Is there a complete gap above band 2 of a rectangular lattice with plane group p2mg?

An atom in the infinite continuum has H = −∇² + V with

V = −0.6 cos y − 0.3 sin x sin 2y.

The coordinates are the phases bᵢ·r of the cell's reciprocal basis, so ∇² = ∂x² + 0.75∂y², with energies in units of ħ²b₁²/2m. Reciprocal vectors G = (h, j) have integer entries, and |G|² = h² + 0.75j². Bound Δ = min E₃(k) − max E₂(k), over the whole Brillouin zone of the primitive cell.

Bounds are rounded outwards (lower ones down, upper ones up), and squared distances are rounded up. Percentages and bounds on Δ come from the printed numbers, unless marked “before rounding” or “by slope”.

Term by term V ≥ −(0.6×1 + 0.3×1) = −0.9, and subdividing the cell proves V ≥ v = −0.78. Treated as separate oscillators (uncertified), the wells give Δ ≈ 0.72.

well at (in units of π) | per primitive cell | V | curvatures κ | quanta √(2κ) | lowest level
(1/2, 1/6) | 2 | −0.779 | 0.260, 1.17 | 0.721, 1.53 | 0.347

Symmetry and time reversal leave 1/4 of the zone, a quadrilateral with corners Γ = (0, 0), Y = (0, 1/2), X = (1/2, 0) and S = (1/2, 1/2), where |k|² ≤ 7/16. Plane waves up to a cutoff give upper bounds. On the rest H(k) ≥ d(G) = (|G| − |k|max)² − 0.78. If every d exceeds 1, subtracting Σ V|G⟩⟨G|V/(d − 1) over them (Schur) gives a lower matrix, whose levels below 1 are lower bounds at every k. Where a coarse search puts the edges, the two matrices give:

G² up to | waves | least d | E₂ at Γ | E₃ at (1/5, 1/2)
3 | 11 | (√4 − 0.661)² − 0.78 ≈ 1.01 | [−5.956, 0.676] | [−5.663, 0.508]
6.75 | 23 | (√7 − 0.661)² − 0.78 ≈ 3.2 | [0.6692, 0.6731] | [0.4892, 0.4929]
13 | 51 | (√15.75 − 0.661)² − 0.78 ≈ 10.2 | [0.671592, 0.671594] | [0.491103, 0.491111]

With 51 waves, the symmetry points and corners show that Δ ≤ 0.66 − 0.671 = −0.011:

k | levels for V = 0 | lower bands, roughly | E₂ | E₃
Γ | 0, 3/4 (×2) | −0.20 | [0.671, 0.672] | [0.801, 0.802]
Y | 3/16 (×2), 19/16 (×4) | −0.17 | [0.405, 0.406] | [0.825, 0.826]
X | 1/4 (×2), 1 (×4) | 0.05 | [0.046, 0.047] | [0.939, 0.940]
S | 7/16 (×4) | 0.08 | [0.080, 0.081] | [0.659, 0.660]

In between, use that H(k) − |k|² is affine in k. Cut the domain into six cells and freeze the two lowest states of each centre. Their top Ritz value is at least E₂ and convex in k, so the corners prove E₂ ≤ 0.776, as the worst cell keeps the better bound that the same test gave on a larger cell, from which it was cut:

corners | top Ritz value there | bound kept from a larger cell
Γ, Y, (1/4, 1/4) | 0.760, 0.431, 0.550 | –
Γ, (1/4, 0), (1/8, 1/8) | 0.769, 0.370, 0.558 | –
(1/8, 1/8), (1/4, 0), (1/4, 1/4) | 0.558, 0.366, 0.380 | –
(1/4, 0), X, (1/4, 1/4) | 0.360, 0.053, 0.388 | –
(1/4, 1/4), Y, S | 0.400, 0.787, 0.127 | 0.776 on Γ, Y, S
(1/4, 1/4), X, S | 0.373, 0.088, 0.140 | –

For E₃, cut the domain afresh, and in each cell add to the lower matrix a large multiple of the projector on the centre's two lowest states. That has rank two, so the least eigenvalue μ is still at most E₃. For any point c, μ − |k − c|² is concave in k, so its least value at the corners bounds the whole cell. With rounded entries this gives E₃ ≥ 0.433:

corners | μ there | c | squared distance to c | least difference
Γ, (0, 1/4), (1/4, 1/4) | 0.786, 0.780, 0.433 | (1/4, 1/4) | 0.110, 0.063, 0 | 0.433
Γ, X, S | 0.681, 0.922, 0.572 | (0.31, 0.31) | 0.169, 0.109, 0.064 | 0.508
(0, 1/4), Y, (1/8, 3/8) | 0.809, 0.825, 0.594 | (1/8, 3/8) | 0.028, 0.028, 0 | 0.594
(0, 1/4), (1/8, 3/8), (1/8, 1/4) | 0.809, 0.596, 0.587 | (0.12, 0.26) | 0.015, 0.010, 0.001 | 0.586
(1/8, 1/4), (1/8, 3/8), (1/4, 1/4) | 0.584, 0.552, 0.498 | (1/4, 1/4) | 0.016, 0.028, 0 | 0.498
(1/4, 1/4), Y, S | 0.549, 0.450, 0.614 | (0.09, 0.5) | 0.073, 0.009, 0.169 | 0.441

Conversely, E₂ ≥ 0.6715926 at Γ and E₃ ≤ 0.4776735 at about (0.230, 0.500), found by the bisection below, so Δ ≤ −0.1939191. The slack is the distance to that, as a share of its size. Now bisect the worst cell repeatedly, each half keeping its parent's bound if that is better. Here the corner values and distances aren't rounded. For comparison, the last column uses only that √(E + 0.78) has slope at most 1 in k, with at least as many cells.

cells | max E₂ ≤ | min E₃ ≥ | Δ ≥ | slack | time | Δ ≥, by slope
2 + 2 | 0.805 | 0.245 | −0.560 | 189% | 9 ms | −1.574
6 + 6 | 0.776 | 0.433 | −0.343 | 77% | 39 ms | −0.861
24 + 24 | 0.6725 | 0.4750 | −0.1975 | 1.8% | 0.2 s | −0.416
100 + 100 | 0.6715936 | 0.4776710 | −0.1939226 | 0.0018% | 0.7 s | −0.246

So −0.1939226 ≤ Δ ≤ −0.1939191, and the bands overlap. Before rounding, the cutoff's uncertainty in the two levels behind the upper bound makes up 91% of this interval. Discarding the cells whose bounds rule them out puts the maximum within 0.00098 of Γ and the minimum within 0.003 of (0.23, 0.5), up to symmetry, so the overlap is indirect. The symmetry points and corners alone overestimate Δ by at least 0.659 − 0.672 + 0.1939 = 0.1809.

The same proof at other depths gives:

V scaled by | max E₂ | min E₃ | Δ
0.5 | [0.739, 0.740] | [0.449, 0.450] | [−0.291, −0.289]
1 | [0.6715926, 0.6715936] | [0.4776710, 0.4776735] | [−0.1939226, −0.1939191]
1.5 | [0.507, 0.508] | [0.495, 0.496] | [−0.013, −0.011]
2 | [0.283, 0.284] | [0.407, 0.408] | [0.123, 0.125]

The gap opens between 1.5 and 2 times this depth.